Twelve s and d bosons between the U(5) and SU(3) limits: the lowest L = 0 level

In the interacting boson model of a nucleus, twelve bosons occupy one s and five d states. With n_d the number of d bosons, d̃_m = (−1)^m d_(−m) and T_k = [d† × d̃] coupled to rank k,
H = 60 n_d − Q·Q, Q = d†s + s†d̃ − (√7/2) T₂,
in units of the quadrupole strength. Bound E, the lowest energy with angular momentum L = 0.

After allowing for any numerical error, bounds are rounded outwards (lower ones down, upper ones up), and gaps come from the printed numbers. In the pair matrices, diagonal elements are rounded down, and the others away from zero.

Q is a generator of SU(3), and Q·Q = C/2 − 3L(L + 1)/8, with the Casimir C = λ² + μ² + λμ + 3λ + 3μ. So at L = 0, H = f − 0.5 C, with f = 60 n_d, and E is at least the sum of the parts' minima. Here f ≥ 0. With C ≤ 24·27 (at λ = 24, μ = 0), E ≥ 0 − 324 ≥ −324.00.

H is also a sum over 66 pairs, once one-body terms are shared among 11 partners. On the pair states (s², d²) of spin 0, (sd, d²) of spin 2 and d² of spin 4, the pair Hamiltonian, rounded so that its lowest eigenvalues can only fall, is [−0.9091, −4.4722; −4.4722, 6.909], [2.75, 3.7417; 3.7417, 11.159] and 9.409, with lowest eigenvalues ≥ −2.9399, 1.3261 and 9.409. So E ≥ 66·(−2.9399) ≥ −194.04. Fixing ⟨L·L⟩ = 0 gives −119.51. That optimum is no state, since its unrounded moments give ⟨|d†s − s†d̃|²⟩ ≈ −53 and ⟨T₃·T₃⟩ ≈ −4.9.

Squares of one-body operators can't be negative, so they can be subtracted from H first, as can any multiple of L·L, which vanishes in this sector. The best choice, rounded, is O₁†·O₁ + 1.04184 L·L, with O₁ = −0.4635 d†s + 1.5685 s†d̃ + 0.7195 (√7/2) T₂. The pair matrices become [−1.1044, −1.2209; −1.2209, 15.8507], [−0.897, 2.2543; 2.2543, 16.0498] and −1.1919, with lowest eigenvalues ≥ −1.1919, −1.1918 and −1.1919. So E ≥ 66·(−1.1919) ≥ −78.67. Unrounded, the bound is −78.67. Reoptimized, it falls to −98.19 without the squares of rank 2, while any other one kind can be left out to these digits.

The lowest L = 0 states of the three symmetry limits, and diagonalization (358 states), give upper bounds. The relaxations' moments are uncertified.
source | bound on E | ⟨n_d⟩ | ⟨n_d²⟩ | ⟨Q·Q⟩
U(5) vibrator | ≤ −59.99 | 0 | 0 | 60.00
O(6) γ-soft rotor | ≤ 85.33 | 5.08 | 29.19 | 219.29
SU(3) rotor | ≤ 135.14 | 7.65 | 61.46 | 324.00
diagonalization | ≤ −77.91 | 0.53 | 1.38 | 109.90
with squares (40 ms) | ≥ −78.67 | 0.61 | 1.57 | 115.00
pairs and L·L (20 ms) | ≥ −119.51 | 0.98 | 11.82 | 178.60
So −78.67 ≤ E ≤ −77.91. Relative to the quadrupole energy 109.90, the gaps are 224% for the separate Casimirs, 38% for pairs with ⟨L·L⟩ fixed and 0.69% with squares.

Two lower bounds and the upper bound, for even L up to 8:
L | Casimirs | with squares | E ≤
0 | −324.00 | −78.67 | −77.91
2 | −261.75 | −72.31 | −46.33
4 | −196.50 | −57.04 | −10.74
6 | −128.25 | −32.58 | 30.11
8 | −57.00 | 1.06 | 76.29
E(2) − E(0) lies between 5.60 and 32.34, and the ratio [E(4) − E(0)]/[E(2) − E(0)] between 0.66 and 12.00.